A band-filling lower bound for the Kondo lattice model on the stacked honeycomb lattice at n = 7/8

Spin-½ electrons move on an infinite three-dimensional lattice with sites A and B in each cell. Each site i also has a localized spin ½, labelled i′. Each cell's bonds, with the far end's cell offset in brackets, are of two types:
  α: A–B, B–A(1,0,0), B–A(0,1,0), with t = 1
  β (between layers): A–A(0,0,1), B–B(0,0,1), with t = 0.5
Each site has five bonds.

  H = −Σ_bonds t T_ij + Σ_sites J_K S_i·S_i′,

with T_ij = Σ_σ (c†_iσ c_jσ + h.c.), n_i = n_i↑ + n_i↓ and S_i the spin at i. Here J_K = 3. There are n = 7/8 electrons per site, or 7/4 per cell, and e is the ground-state energy per site. How well does Pauli's principle for composite fermions bound e?

Bounds are rounded outwards (lower ones down, upper ones up). Gaps and percentages come from the printed numbers.

All sites are equivalent, so a ground state averaged over lattice symmetries and spin rotations has ⟨n_iσ⟩ = 7/16. Let F_i = (S_i′·σ)c_i, with σ the Pauli matrices, and y = S_i·S_i′. Summed over spin, c†F = 2y and F†F = (3/4)n_i − 2y. The mean anticommutators are 1 for c and 3/4 − 2⟨y⟩ for F, with no cross term, and ⟨y⟩ ≥ −21/32 makes the latter at most 33/16. For any μ and λ, H − (μ − 3λ/4)N is a quadratic form in (c, F), and each level ε of the hopping matrix gives it the block [[ε − μ, 0.75 + λ/2], [0.75 + λ/2, λ]]. Since 0 ≤ A†A ≤ {A, A†} for any sum A of these operators, the matching block of occupations lies between 0 and diag(1, 33/16). Its least energy f is the sum of the negative eigenvalues of that diagonal matrix times the form's block. They solve E² − τE + D = 0, with τ the product's trace and D its determinant. With both spins,
  e ≥ 0.875μ − (21/32)λ + 2 avg f(ε),
where avg is the mean over the levels.

At wave vector k the levels solve ε² + (2 cos k₃)ε − 2.5 − 2 cos k₁ − 2 cos k₂ − 2 cos(k₁ − k₂) + 0.5 cos 2k₃ = 0. Let w sum the products of t over the walks of j steps from A to each site. By j:
    1: 1 on B(−1,0,0), B(0,−1,0), B; 0.5 on A(0,0,−1), A(0,0,1). Σw² = 3.5.
    2: 3.5 on A; 1 on B(−1,0,−1), A(−1,0,0), B(−1,0,1), A(−1,1,0), B(0,−1,−1), A(0,−1,0), B(0,−1,1), B(0,0,−1), B(0,0,1), A(0,1,0), A(1,−1,0), A(1,0,0); 0.25 on A(0,0,−2), A(0,0,2). Σw² = 24.375.
    3: 6.5 on 3 sites; 4.875 on A(0,0,−1), A(0,0,1); 2 on 3 sites; 1.5 on 12 sites; 1 on 6 sites; 0.75 on 6 sites; 0.125 on A(0,0,−3), A(0,0,3). Σw² = 222.6875.
    4: 24.375 on A; 11.5 on 6 sites; 11 on 6 sites; 4.75 on A(0,0,−2), A(0,0,2); 4 on 6 sites; 2 on 18 sites; 1.5 on 12 sites; 1 on 6 sites; 0.5 on 6 sites; 0.0625 on A(0,0,−4), A(0,0,4). Σw² ≈ 2361.3.
    5: 57.875 on 3 sites; 49.0625 on A(0,0,−1), A(0,0,1); 28 on 3 sites; 23.75 on 12 sites; 16 on 6 sites; 13.75 on 6 sites; 5 on 18 sites; 3.90625 on A(0,0,−3), A(0,0,3); 3 on 6 sites; 2.5 on 24 sites; 2 on 3 sites; 1.25 on 12 sites; 1 on 6 sites; 0.3125 on 6 sites; 0.03125 on A(0,0,−5), A(0,0,5). Σw² ≈ 27376.
The moment M_j = avg ε^j is (−1)^j w at the start, and M_2j = Σw². So M_2 = 3.5, M_4 = 24.375, M_6 = 222.6875 and M_8 ≈ 2361.3, and odd ones vanish. Numbers marked ≈ are rounded from exact fractions, which the later steps use.

A site's |t| add up to 4, so x = ε/4 lies in [−1, 1], and any polynomial p(x) ≤ f there gives a bound. It suffices that p ≤ 0, p ≤ τ and p² − τp + D ≥ 0, which exact root isolation confirms. The mean of x^j is M_j/4^j, shown rounded where it is long.
  μ = −0.9, λ = 0.3: τ = ε + 1.51875, D = 0.61875ε − 1.11375, p = −1.444x² + 1.781x − 0.55, and −63/64 + 2(−0.55 − 1.444 × 0.21875) gives e ≥ −2.7162.
  μ = −0.9, λ = 0.3: τ = ε + 1.51875, D = 0.61875ε − 1.11375, p = 0.261x⁴ − 0.1x³ − 1.528x² + 1.797x − 0.542, and −63/64 + 2(−0.542 − 1.528 × 0.21875 + 0.261 × 0.095215) gives e ≥ −2.6872.
  μ = −0.8, λ = 0.2: τ = ε + 1.2125, D = 0.4125ε − 297/256, p = −0.46x⁶ − 0.305x⁵ + 0.792x⁴ + 0.345x³ − 1.565x² + 1.689x − 0.631, and −133/160 + 2(−0.631 − 1.565 × 0.21875 + 0.792 × 0.095215 − 0.46 × 0.054367) gives e ≥ −2.6772.
For the last, with each entry rounded from its exact value:
ε | τ | D | roots | f | p
−4 | −2.788 | −2.810 | −3.574, 0.786 | −3.574 | −3.593
−3 | −1.788 | −2.398 | −2.682, 0.894 | −2.682 | −2.683
−2 | −0.788 | −1.985 | −1.857, 1.069 | −1.857 | −1.858
−1 | 0.213 | −1.573 | −1.152, 1.365 | −1.152 | −1.153
0 | 1.213 | −1.160 | −0.630, 1.842 | −0.630 | −0.631
1 | 2.213 | −0.748 | −0.298, 2.510 | −0.298 | −0.298
2 | 3.213 | −0.335 | −0.101, 3.314 | −0.101 | −0.102
3 | 4.213 | 0.077 | 0.018, 4.194 | 0 | −0.003
4 | 5.213 | 0.490 | 0.096, 5.117 | 0 | −0.135

Upper bounds come from trial states. Uncorrelated sites, filled at random so as to minimize just the on-site terms, have energy −1.96875. A Fermi sea among frozen local spins (hardly any net spin) gives e ≤ −1.7395. Separate rods holding 1/2 of the bonds, in matrix-product states of bond dimension 120, give e ≤ −2.3650. A gap is the distance from a lower bound to −2.3650, relative to the energy −1.96875 + 2.3650 ≈ 0.3963 gained over the uncorrelated sites.

Higher degrees use longer walks:
highest degree allowed | μ | λ | lower bound | gap | seconds
2 | −0.9 | 0.3 | −2.7162 | 89% | 0.2
4 | −0.9 | 0.3 | −2.6872 | 81% | 0.1
6 | −0.8 | 0.2 | −2.6772 | 79% | 0.2
8 | −0.87 | 0.23 | −2.6707 | 77% | 0.3
12 | −0.88 | 0.24 | −2.6683 | 77% | 0.4
16 | −0.9 | 0.25 | −2.6674 | 76% | 0.5
24 | −0.9 | 0.25 | −2.6663 | 76% | 0.9

Bounding the two parts of H separately gives −1.5911 for the free band (at degree 24) and −63/32 for the on-site term, or −3.5599 together, a gap of 302%. The table's last row closes 75% of that. With λ = 0, which leaves out the identity for F†F, degree 24 gives −2.7661 in place of −2.6663.

Anderson's bound instead spreads one cell of H − μN over equivalent terms of an operator h on the sites A000 B000 B001 A010, numbered from 1, and takes its lowest level over all particle numbers. Sites are named by position, so B100 is site B of cell (1,0,0). The best weights, at μ = −0.8, round to
  h = −3(T_12 + T_24)/2 − T_23 + 0.4(S_1·S_1′ + S_4·S_4′)/2 + 5.55 S_2·S_2′ + 0.05 S_3·S_3′ + 0.25(n_1 + n_4)/2 + 1.33 n_2 + 0.02 n_3.
With 0, 1, 2, … electrons the lowest levels are about 0.00, −4.13, −4.455, −4.460, −4.458, −4.38, −4.13, −3.17, 3.20. The proved minimum gives e ≥ [−4.4596 − 0.8 × 1.75]/2 = −2.9298. A separate certificate, not shown, has less rounded coefficients, and its own minimum over all particle numbers gives −2.9292.
Below, J_K varies, and new upper bounds are from mean-field states or uncorrelated sites.
J_K | separate parts | degree 24 | cluster | upper bound
0.75 | −2.0833 | −1.7006 | −2.3528 | −1.5896
1.5 | −2.5755 | −1.9537 | −2.4491 | −1.6222
3 | −3.5599 | −2.6663 | −2.9292 | −2.3650
6 | −5.5286 | −4.4213 | −4.6066 | −3.9375
12 | −9.4661 | −8.2400 | −8.3648 | −7.8750
The cluster never beats the degree-24 bound here.

Result: −2.6663 ≤ e ≤ −2.3650, a gap of 76%. The lower bound comes from band filling at degree 24, by a separate certificate that is not shown.